A two-electron GaN quantum dot in a magnetic field

Two electrons move in a continuous plane with ħω₀ = 0.5 meV of parabolic confinement and a perpendicular field of 3 T. GaN is modelled by one band with m* = 0.2, dielectric constant 9.5 and |g*| = 2, taking 1 hartree = 27211.4 meV and μ_B = 0.057884 meV/T as exact. Is the ground state a singlet or a triplet?

Bounds on ε, on energies and on the fields at which levels change order are rounded outwards (lower ones down, upper ones up). Percentages come from the printed bounds.

In meV, ½ħω_c = 0.057884 × 3/0.2 = 0.8682600, ħω = √(0.5² + 0.8682600²) = 1.001936, and the effective hartree is 27211.4 × 0.2/9.5² = 60.30227. So the relative motion is p² + r²/4 + λ/r with λ = √(60.30227/1.001936) = 7.757948. If λ/r raises its lowest level of angular momentum m by ε, the energy is 1.001936(2 + m + ε) − 0.8682600m, less 2 × 0.057884 × 3 = 0.347304 for the triplets of odd m. Only m ≥ 0 can win.

In the free state, Bazley gives ε ≥ min(λ/⟨r⟩, 2), and first order ε ≤ λ⟨r⟩/(2m + 1). The tangent 1/r ≥ 3/2a − r²/2a³ leaves an oscillator.
m | ⟨r⟩ | Bazley | a | tangent | first order
0 | √(π/2) | 2.000 | 2.6 | 4.4757 + 1(√0.1172 − 1), so 3.818 | 9.724
1 | (3/2)√(π/2) | 2.000 | 2.8 | 4.1560 + 2(√0.2932 − 1), so 3.238 | 4.862
2 | (15/8)√(π/2) | 2.000 | 3 | 3.8790 + 3(√0.4253 − 1), so 2.835 | 3.647
3 | (35/16)√(π/2) | 2.000 | 3.3 | 3.5263 + 4(√0.5682 − 1), so 2.541 | 3.039
4 | (315/128)√(π/2) | 2.000 | 3.5 | 3.3248 + 5(√0.6381 − 1), so 2.318 | 2.659
5 | (693/256)√(π/2) | 2.000 | 3.8 | 3.0623 + 6(√0.7172 − 1), so 2.143 | 2.393
6 | (3003/1024)√(π/2) | 2.000 | 4 | 2.90923 + 7(√0.75756 − 1), so 2.001 | 2.194
7 | (6435/2048)√(π/2) | 1.970 | 4.2 | 2.7707 + 8(√0.7906 − 1), so 1.883 | 2.037
8 | (109395/32768)√(π/2) | 1.854 | 4.5 | 2.58598 + 9(√0.82973 − 1), so 1.784 | 1.910
9 | (230945/65536)√(π/2) | 1.756 | 4.7 | 2.4759 + 10(√0.8506 − 1), so 1.698 | 1.804

Now let f be that state times n powers of r. Rayleigh–Ritz gives upper bounds, and the inner projection λ/r ≥ λ|g⟩⟨g|r|g⟩⁻¹⟨g|, on the functions g = (free Hamiltonian − energy)f, gives lower ones.
m | at λ = 0 | simple bounds | n = 8
0 | 2.004 | [5.829, 11.747] | [6.53385, 6.53386]
1 | 1.790 | [5.034, 6.662] | [5.49113, 5.49114]
2 | 2.271 | [5.111, 5.926] | [5.41940, 5.41941]
3 | 2.058 | [4.603, 5.103] | [4.82459, 4.82460]
4 | 2.539 | [4.861, 5.203] | [5.02829, 5.02830]
5 | 2.325 | [4.472, 4.723] | [4.60335, 4.60336]
6 | 2.806 | [4.810, 5.005] | [4.91722, 4.91723]
7 | 2.592 | [4.566, 4.634] | [4.56755, 4.56756]
8 | 3.073 | [4.930, 4.987] | [4.93516, 4.93517]
9 | 2.860 | [4.619, 4.668] | [4.62529, 4.62530]
The tangent at a = 4.9 puts m = 10 above 4.620 even with the Zeeman term, and rises by about 0.065 for each further m. So the ground state is the m = 7 triplet, with the m = 6 singlet 0.34966 to 0.34968 meV higher. Of the listed m, the simple bounds would leave m = 3, 5, 7 and 9 open.

The first five m have these energies at other fields, where a higher m may lie lower.
B (T) | ħω | λ | m = 0 | m = 1 | m = 2 | m = 3 | m = 4
0 | √(0.25 + 0²) = 0.5000 | 10.98 | [3.870, 3.871] | [3.937, 3.938] | [4.122, 4.123] | [4.391, 4.392] | [4.716, 4.717]
0.75 | √(0.25 + 0.2171²) = 0.5451 | 10.52 | [4.127, 4.128] | [3.900, 3.901] | [3.976, 3.977] | [3.971, 3.972] | [4.200, 4.201]
1.5 | √(0.25 + 0.4341²) = 0.6622 | 9.543 | [4.776, 4.777] | [4.267, 4.268] | [4.272, 4.273] | [4.042, 4.043] | [4.232, 4.233]
4.5 | √(0.25 + 1.302²) = 1.395 | 6.575 | [8.415, 8.416] | [6.862, 6.863] | [6.761, 6.762] | [5.854, 5.855] | [6.126, 6.127]
6 | √(0.25 + 1.7365²) = 1.8071 | 5.777 | [10.274, 10.275] | [8.225, 8.226] | [8.121, 8.122] | [6.929, 6.930] | [7.294, 7.295]
9 | √(0.25 + 2.60478²) = 2.65233 | 4.768 | [13.853, 13.854] | [10.846, 10.847] | [10.784, 10.785] | [9.061, 9.062] | [9.646, 9.647]

These selected pairs of levels provably change order:
m | n | between (T) | width/upper end | time
0 and 1 | 2 | not resolved | – | –
0 and 1 | 3 | not resolved | – | –
0 and 1 | 4 | 0.145 and 0.174 | 17% | 0.39 s
0 and 1 | 6 | 0.16819 and 0.16820 | 0.0059% | 0.20 s
1 and 3 | 8 | 0.91401 and 0.91402 | 0.0011% | 0.27 s
1 and 2 | 8 | 1.56544 and 1.56545 | 0.00064% | 0.27 s